The Jordan–Wigner solution of a cluster–Ising model in a field on a square

Each site has a spin ½ with Pauli matrices X, Y, Z, and a string is a product of these. Enclose the lowest eigenvalue E₀ of
  (a) H = −X₁Z₂X₃ + 2X₂Z₃X₄ + 2X₁X₃Z₄ − Z₁X₂X₄ − 2X₁X₂ − 2X₂X₃ − 2X₃X₄ − 2X₁X₄ − 3Z₁ − 3Z₂ − Z₃ − Z₄
  (b) H = 2X₁Z₂X₃ + 2X₂Z₃X₄ + 2X₁X₃Z₄ + 2Z₁X₂X₄ − X₁X₂ − X₂X₃ − X₃X₄ − X₁X₄ − 3Z₁ − 3Z₂ − 3Z₃ − 3Z₄
  (c) H = −X₁Z₂X₃ − X₂Z₃X₄ − X₁X₃Z₄ − Z₁X₂X₄ + 2X₁X₂ − X₂X₃ + 2X₃X₄ + 2X₁X₄ − 2Z₁ − Z₂ − Z₃ − 2Z₄

Bounds, including intermediate ones, are rounded outwards (lower ones down, upper ones up). Percentages come from the rounded numbers as printed.

(a) Let aⱼ = Z₁⋯Zⱼ₋₁Xⱼ and bⱼ = Z₁⋯Zⱼ₋₁Yⱼ, which all anticommute and square to 1. The parity Π = Z₁Z₂Z₃Z₄ commutes with H. Then X₁Z₂X₃ = ia₃b₁, X₂Z₃X₄ = ia₄b₂, X₁X₃Z₄ = −ia₁b₃Π, Z₁X₂X₄ = −ia₂b₄Π, X₁X₂ = ia₂b₁, X₂X₃ = ia₃b₂, X₃X₄ = ia₄b₃, X₁X₄ = −ia₁b₄Π, Z₁ = −ia₁b₁, Z₂ = −ia₂b₂, Z₃ = −ia₃b₃, Z₄ = −ia₄b₄. So H = Σ Mⱼₖ iaⱼbₖ in each sector. Rotating the a's and the b's separately makes M diagonal, so the levels are Σ ±ε over its singular values ε. The level −Σε has Π = sign det M, and each change of a sign flips Π.

For Π = 1, M = [[3, 0, −2, 2], [−2, 3, 0, 1], [−1, −2, 1, 0], [0, 2, −2, 1]] and MMᵀ = [[17, −4, −5, 6], [−4, 14, −4, 7], [−5, −4, 6, −6], [6, 7, −6, 9]], with characteristic polynomial x⁴ − 46x³ + 579x² − 1250x + 625. Its roots x = ε² give
  0.85 < ε < 0.86, where it goes from about 7.0 to −1.1
  1.34 < ε < 1.35, where it goes from about −8.6 to 2.6
  4.4 < ε < 4.41, where it goes from about 132 to −2.0
  4.89 < ε < 4.9, where it goes from about −200 to 25
As det M = 25, no mode need be excited. The lowest level is at least −0.86 − 1.35 − 4.41 − 4.9 = −11.52 and at most −11.480.

For Π = −1, M = [[3, 0, 2, −2], [−2, 3, 0, −1], [−1, −2, 1, 0], [0, 2, −2, 1]] and MMᵀ = [[17, −4, −1, −6], [−4, 14, −4, 5], [−1, −4, 6, −6], [−6, 5, −6, 9]], with characteristic polynomial x⁴ − 46x³ + 627x² − 2530x + 1. Its roots x = ε² give
  0.01 < ε < 0.02, where it goes from about 0.75 to −0.012
  2.72 < ε < 2.73, where it goes from about −29 to 15
  3.69 < ε < 3.7, where it goes from about 47 to −23
  4.98 < ε < 4.99, where it goes from about −474 to 3.7
As det M = 1, the lowest mode must be excited. The lowest level is at least −2.73 − 3.7 − 4.99 + 0.01 = −11.41 and at most −11.370.

So −11.520 ≤ E₀ ≤ −11.480, and the ground state has Π = 1. The term-by-term bound, −22, is 91% deeper than this lower bound.

(b) For Π = 1, M = [[3, 0, −2, 1], [−1, 3, 0, −2], [2, −1, 3, 0], [0, 2, −1, 3]] and MMᵀ = [[14, −5, 0, 5], [−5, 14, −5, 0], [0, −5, 14, −5], [5, 0, −5, 14]], with characteristic polynomial x⁴ − 56x³ + 1076x² − 8176x + 21316 = (x² − 28x + 146)². Its roots x = ε² give
  ε² = 14 − 5√2, so 2.632 < ε < 2.633, twice
  ε² = 14 + 5√2, so 4.59 < ε < 4.591, twice
As det M = 146, no mode need be excited. The lowest level is at least −2.633 − 2.633 − 4.591 − 4.591 = −14.448 and at most −14.444.

For Π = −1, M = [[3, 0, 2, −1], [−1, 3, 0, 2], [2, −1, 3, 0], [0, 2, −1, 3]] and MMᵀ = [[14, −5, 12, −5], [−5, 14, −5, 12], [12, −5, 14, −5], [−5, 12, −5, 14]], with characteristic polynomial x⁴ − 56x³ + 788x² − 2512x + 2304 = (x − 36)(x − 16)(x − 2)². Its roots x = ε² give
  ε² = 36, so ε = 6
  ε² = 16, so ε = 4
  ε² = 2, so ε = √2, twice
As det M = 48, the lowest mode must be excited. The lowest level is −√2 − 4 − 6 + √2 = −10.

So −14.448 ≤ E₀ ≤ −14.444, and the ground state has Π = 1. The term-by-term bound, −24, is 66% deeper than this lower bound.

(c) For Π = 1, M = [[2, 0, 1, −2], [2, 1, 0, 1], [−1, −1, 1, 0], [0, −1, 2, 2]] and MMᵀ = [[9, 2, −1, −2], [2, 6, −3, 1], [−1, −3, 3, 3], [−2, 1, 3, 9]], with characteristic polynomial x⁴ − 27x³ + 233x² − 643x + 1. Its roots x = ε² give
  0.03 < ε < 0.04, where it goes from about 0.42 to −0.028
  2.45 < ε < 2.46, where it goes from about −4.7 to 0.11
  2.93 < ε < 2.94, where it goes from about 1.7 to −3.2
  3.51 < ε < 3.52, where it goes from about −6.4 to 14
As det M = 1, no mode need be excited. The lowest level is at least −0.04 − 2.46 − 2.94 − 3.52 = −8.96 and at most −8.920.

For Π = −1, M = [[2, 0, −1, 2], [2, 1, 0, −1], [−1, −1, 1, 0], [0, −1, 2, 2]] and MMᵀ = [[9, 2, −3, 2], [2, 6, −3, −3], [−3, −3, 3, 3], [2, −3, 3, 9]], with characteristic polynomial x⁴ − 27x³ + 217x² − 459x + 81. Its roots x = ε² give
  0.44 < ε < 0.45, where it goes from about 0.076 to −3.3
  1.72 < ε < 1.73, where it goes from about −0.19 to 7.4
  3.31 < ε < 3.32, where it goes from about 0.21 to −11
  3.59 < ε < 3.6, where it goes from about −0.36 to 18
As det M = 9, the lowest mode must be excited. The lowest level is at least −1.73 − 3.32 − 3.6 + 0.44 = −8.21 and at most −8.170.

So −8.960 ≤ E₀ ≤ −8.920, and the ground state has Π = 1. The term-by-term bound, −17, is 90% deeper than this lower bound.